Quantum Max Cut on a graph with 6 vertices and 8 edges, with weights

On 6 qubits, hᵢⱼ = (1 − SWAPᵢⱼ)/2 projects on a singlet. Bound the top eigenvalue λ of Σ w hᵢⱼ over the 8 edges:
w = 3 on 3–5, 5–6
w = 2 on 1–2, 1–6, 2–3
w = 1 on 3–4, 4–5, 4–6

Bounds are rounded outwards (lower ones down, upper ones up). Percentages come from the printed bounds, and the share of λ that the matching achieves is rounded down.

Any state's score bounds λ from below. A maximum cut, {1,3,6} | {2,4,5}, misses 1–6, 4–5, and scores 12/2 as a product state. Singlets on the matching 1–2, 3–4, 5–6 leave 1/4 on the other edges, and score 6 + 9/4 = 8.25.

From above, a star of d edges has Σh ≤ (d+1)/2, so the positive parts of 2⟨h⟩ − 1 form a fractional matching. Its dual, yᵢ + yⱼ ≥ w with y = 2 on {5} and 1 on {1,2,3,6} (0 elsewhere), gives λ ≤ (15 + 6)/2 = 10.5.

Squares of Hermitian operators are nonnegative, and expand by h² = h and {hᵢⱼ, hᵢₖ} = (hᵢⱼ + hᵢₖ − hⱼₖ)/2. Images are under (1 2)(3 6).
  (9 − 7h₁₂ − 5h₁₆)² = 81 − 59.5h₁₂ − 47.5h₁₆ − 17.5h₂₆, weight 1, 2 images
  (6 − 4(h₃₅ + h₅₆) − h₄₅)² = 36 − 22(h₃₅ + h₅₆) − 7h₄₅ − 2(h₃₄ + h₄₆) − 8h₃₆, weight 4
  (6 − 3h₁₆ − 2h₄₆ − 4h₅₆)² = 36 − 18h₁₆ − 13h₄₆ − 22h₅₆ − 3h₁₄ − 6h₁₅ − 4h₄₅, weight 4, 2 images
The weighted sum is ≥ 0, with constant 2×81 + 4×36 + 2×4×36 = 594. Dropping non-edges, each coefficient of −h should reach 60w:
  1–2: 2×59.5 = 119, short by 1
  1–6, 2–3: 47.5 + 4×18 = 119.5, short by 0.5 each
  3–4, 4–6: 4×2 + 4×13 = 60
  3–5, 5–6: 2×4×22 = 176, short by 4 each
  4–5: 4×7 + 2×4×4 = 60
Since h ≤ 1, λ ≤ (594 + 10)/60 < 10.0667.

Diagonalization certifies 9.16227 ≤ λ ≤ 9.16228. Measured from the lower end, the stars are 15% off and these squares 9.9%. At level k of a hierarchy, a semidefinite program finds the best sum of squares of degree-k polynomials in Paulis or swaps:
  Pauli level 1 (9 moments): λ ≤ 11.7275, 28% off
  swap level 1 (34 moments): λ ≤ 9.1900, 0.30% off
  Pauli level 2 (34 moments): λ ≤ 9.16228, <0.001% off
  swap level 2 (43 moments, 0.1 s): λ ≤ 9.16228, <0.001% off

Uncertified ⟨h⟩ at swap level 1 (in brackets, the top eigenstate), for one edge of each symmetry class: 0.91 (0.97) on 1–2, 0.40 (0.33) on 1–6, 0.67 (0.74) on 3–4, 0.72 (0.74) on 3–5, 0.09 (0.00) on 4–5. The relaxation puts 4.038 on the 10 pairs within {1,2,3,5,6}, where a total spin ≥ 1/2 allows (5 − 1)(5 + 3)/8 = 4. That constraint alone gives 9.1694, closing 74% of the gap.

Total spin 3 scores 0. For each lower total spin S, the top eigenvalue, and its bound from swap level 1 with ⟨hS²⟩ = S(S+1)⟨h⟩ imposed:
  S = 2, irrep [5,1], dimension 6 − 1 = 5: x/2 ≈ 5.491, where x³ − 18x² + 88x − 120 = 0; bound 5.491
  S = 1, irrep [4,2], dimension 15 − 6 = 9: 8.266; bound 8.372
  S = 0, irrep [3,3], dimension 20 − 15 = 5: x/2 ≈ 9.162, where x² − 24x + 104 = 0; bound 9.163
Only S = 0 has a bound reaching λ.

By the printed squares alone, the matching achieves 8.25/10.0667 ≥ 81.9% of λ.